Rydberg blockade on a triangulated polyhedron with 16 vertices, at detuning Δ = 6

Among 16 atoms, the blockaded pairs are the path 1–2–…–16, 1–3, 1–7, 1–8, 2–6, 2–7, 3–5, 3–6, 3–8, 4–8, 4–12, 4–13, 5–11, 5–12, 6–10, 6–11, 7–9, 7–10, 8–13, 9–13, 9–15, 10–15, 11–15, 11–16, 12–14, 12–16, 13–15, 14–16. No such pair may be doubly excited. In units of half the Rabi frequency, H = −Σ σˣᵢ − Δk on the allowed configurations, where k counts excited atoms and Δ = 6. Bound the lowest energy E₀.

Bounds, including those on Hψ/ψ, ⟨k⟩ and the cliques' levels, are rounded outwards (lower ones down, upper ones up). Widths come from the printed bounds.

Keeping the blockade only inside the cliques {1,2,7}, {3,4,5}, {6,10,11}, {8,9,13}, {12}, {14,15,16} enlarges the space, which can only lower the energy. Each clique is then a superatom whose drive grows as √size, with lowest level −(6 + √(36 + 4×3))/2 > −6.465 and −(6 + √(36 + 4×1))/2 > −6.163, so E₀ ≥ −5×6.465 − 6.163 = −38.488.

Off-diagonal elements are ≤ 0, so E₀ ≥ min Hψ/ψ for any ψ > 0 (Barta). The N(k) configurations with k excitations leave at most F(k) atoms free to be excited. Take ψ = 2ᵏ. Then Hψ/ψ (last column) is lowest for an excited set that leaves the most free:
k | N | such a set | its free atoms | F | −k/2 − 6k − 2F ≥
0 | 1 | {} | {1…16} | 16 | −32
1 | 16 | {1} | {4,5,6,9…16} | 11 | −28.5
2 | 78 | {1,4} | {6,9,10,11,14,15,16} | 7 | −27
3 | 128 | {1,4,6} | {9,14,15,16} | 4 | −27.5
4 | 61 | {1,4,6,9} | {14,16} | 2 | −30
5 | 8 | {1,4,6,9,14} | {} | 0 | −32.5
So this ψ gives E₀ ≥ −32.50. From above, ψ = 8.9ᵏ weights the rows by N×79.21ᵏ, mostly k = 4 (8.8%) and k = 5 (91.0%). The unrounded weights give ⟨k⟩ ≥ 4.907, so E₀ ≤ −(6 + 2/8.9)⟨k⟩ ≤ −30.54.

Now let ψ be any function of k. Barta gives E₀ ≥ −31.59 if every ratio r(k) = ψ(k+1)/ψ(k) has F(k)r(k) ≤ 31.59 − 6k − k/r(k−1). Rounding each down:
  r(0) = 31.59/16 → 1.974
  r(1) = (31.59 − 6 − 1/1.974)/11 → 2.28
  r(2) = (31.59 − 12 − 2/2.28)/7 → 2.673
  r(3) = (31.59 − 18 − 3/2.673)/4 → 3.116
  r(4) = (31.59 − 24 − 4/3.116)/2 → 3.153
and finally 31.59 − 30 − 5/3.153 ≈ 0.0042 ≥ 0. This is a tridiagonal eigenproblem with squared off-diagonals (k+1)F(k) = 16, 22, 21, 16, 10. Rayleigh's upper bound replaces F(k) by its mean (k+1)N(k+1)/N(k), giving 16, 2²×78/16 ≈ 19.5, 3²×128/78 ≈ 14.8, 4²×61/128 ≈ 7.63, 5²×8/61 ≈ 3.28.

Or each excited atom brings its own factor:
atoms | neighbours | factor | true occupation ≈
1, 2, 14, 16 | 1: {2,3,7,8} | 2.77 | 0.48
4, 5, 9, 10 | 4: {3,5,8,12,13} | 2.77 | 0.49
3, 7, 12, 15 | 3: {1,2,4,5,6,8} | 0.5 | <0.0001
6, 8, 11, 13 | 6: {2,3,5,7,10,11} | 1.96 | 0.24
Of the 292 configurations, none is worse than the first of these three:
  none excited, all free: −8×2.77 − 4×0.5 − 4×1.96 ≥ −32.000
  {3,7,12,15} excited, none free: −24 − 4/0.5 ≥ −32.000
  {1,4,6,9,14} excited, none free: −30 − 4/2.77 − 1/1.96 ≥ −31.955
So E₀ ≥ −32.000, against −32.50 with one factor.

Barta's and Rayleigh's bounds, each optimized separately, with parameters counted after symmetry and widths relative to the 1.0654 that driving provably gains below −30:
  ψ(k), from the two tridiagonal eigenvalues (5 parameters): [−31.5866, −30.5552], 96.8%
  a factor per excited atom (4 parameters): [−31.9578, −30.7879], 110%
  × a function of k (8 parameters): [−31.3711, −30.7895], 55%
  × a factor per free atom (12 parameters): [−31.1466, −31.0162], 12%
  × second-neighbour pair factors (21 parameters): [−31.0876, −31.0434], 4.1%
  eigenvector (all 292 configurations): [−31.0655, −31.0654]

Eigenvectors also give E₀ ≥ −29.8587 at Δ = 5.75 and −32.2754 at 6.25. By concavity in Δ, the ground state's ⟨k⟩ lies between 4(31.0654 − 29.8587) = 4.8268 and 4(32.2754 − 31.0654) = 4.84. So a measurement finds one of the 8 maximum independent sets with probability ≥ ⟨k⟩ − 4 ≥ 0.8268 (numerically 0.84).